Densest packings on the A15 lattice that avoid given separations

The infinite A15 lattice has sites (0,0,0), (2,2,2) of type A and (0,2,−1), (2,−1,0), (2,1,0), (0,2,1), (−1,0,2), (1,0,2) of type B, repeated with periods (4,0,0), (0,4,0) and (0,0,4), with metric R² = x² + y² + z². Each site has an occupation n = 0 or 1. Pairs fall into symmetry classes, and no two particles may form a pair of an excluded class.

class | R² | example | pairs per site
1 | 4 | (2,−1,0) to (2,1,0), B–B | 3/4
2 | 5 | (0,0,0) to (2,1,0), A–B | 3
3 | 6 | (2,1,0) to (0,2,1), B–B | 3
4 | 12 | (0,0,0) to (2,2,2), A–A | 1
5 | 13 | (0,0,0) to (2,3,0), A–B | 3
6 | 14 | (−2,1,0) to (1,0,2), B–B | 6
7 | 16 | (−2,1,0) to (2,1,0), B–B, no site at its midpoint | 3/2
7′ | 16 | (0,0,0) to (4,0,0), A–A | 3/4

Bound the greatest density θ of this hard-core gas, over all configurations, when the excluded classes are {1, 2, 3, 4, 5}, {1, 2, 3, 4, 5, 6}, {1, 2, 3, 4, 5, 6, 7} or {1, 2, 3, 4, 5, 6, 7, 7′}.

An inequality that holds in every state of a small cluster can be averaged over all the cluster's symmetry images. That makes it a linear constraint on θ = ⟨n⟩ in any configuration, periodic or not. Below, a, b, c, … are the values on a cluster's sites, in order, and brackets give the classes of their pairs. In terms of the densities on each type of site, θ = (θ_A + 3θ_B)/4.

Excluding {1, 2, 3, 4, 5}.
On the pair a (2,−1,0), b (2,1,0) [types BB; excluded], ⟨(1−a)(1−b)⟩ = 1 − 2θ_B ≥ 0. Hence θ ≤ 5/8.
On (0,0,0), (2,2,2) [types AA; excluded], ⟨(1−a)(1−b)⟩ = 1 − 2θ_A ≥ 0. With the constraints so far, θ ≤ 1/2.
On the 6-site cluster a (2,−1,0), b (0,0,0), c (2,1,0), d (1,0,2), e (3,0,2), f (2,2,2) [types BABBBA; all pairs excluded], only one particle fits, so 1 − 2θ_A − 4θ_B ≥ 0. With the constraints so far, θ ≤ 3/16.
With particles only at (1,0,−2), (−2,−1,0), (2,5,0), (0,2,1), (3,0,2), (0,−2,3), with periods (4,4,4), (4,−4,4), (−4,4,4) (32-site cell, space group I-43d), θ = 3/16 is attained.

Excluding {1, 2, 3, 4, 5, 6}.
On a (0,2,−1), b (2,−1,0), c (0,0,0), d (2,1,0), e (0,2,1), f (−1,0,2), g (1,0,2), k (2,2,2) [types BBABBBBA; all pairs excluded], only one particle fits, so 1 − 2θ_A − 6θ_B ≥ 0. With the constraints so far, θ ≤ 1/8.
With particles only where y ≡ 1 mod 4 (8-site cell, space group P-4m2), θ = 1/8 is attained.

Excluding {1, 2, 3, 4, 5, 6, 7}. The bound θ ≤ 1/8 still holds.
With particles only where 2x + z ≡ 2 mod 4 (8-site cell, space group Pm-3), θ = 1/8 is attained.

Excluding {1, 2, 3, 4, 5, 6, 7, 7′}. The bound θ ≤ 1/8 still holds.
With particles only at (3,0,−2), (1,0,2), with periods (4,0,0), (0,4,4), (0,4,−4) (16-site cell, space group P4₂/nnm), θ = 1/8 is attained.

excluded classes | sites in the largest cluster that the bound uses | upper bound | packing's density | gap relative to that density
{1, 2, 3, 4, 5} | 6 | 3/16 | 3/16 | 0
{1, 2, 3, 4, 5, 6} | 8 | 1/8 | 1/8 | 0
{1, 2, 3, 4, 5, 6, 7} | 8 | 1/8 | 1/8 | 0
{1, 2, 3, 4, 5, 6, 7, 7′} | 8 | 1/8 | 1/8 | 0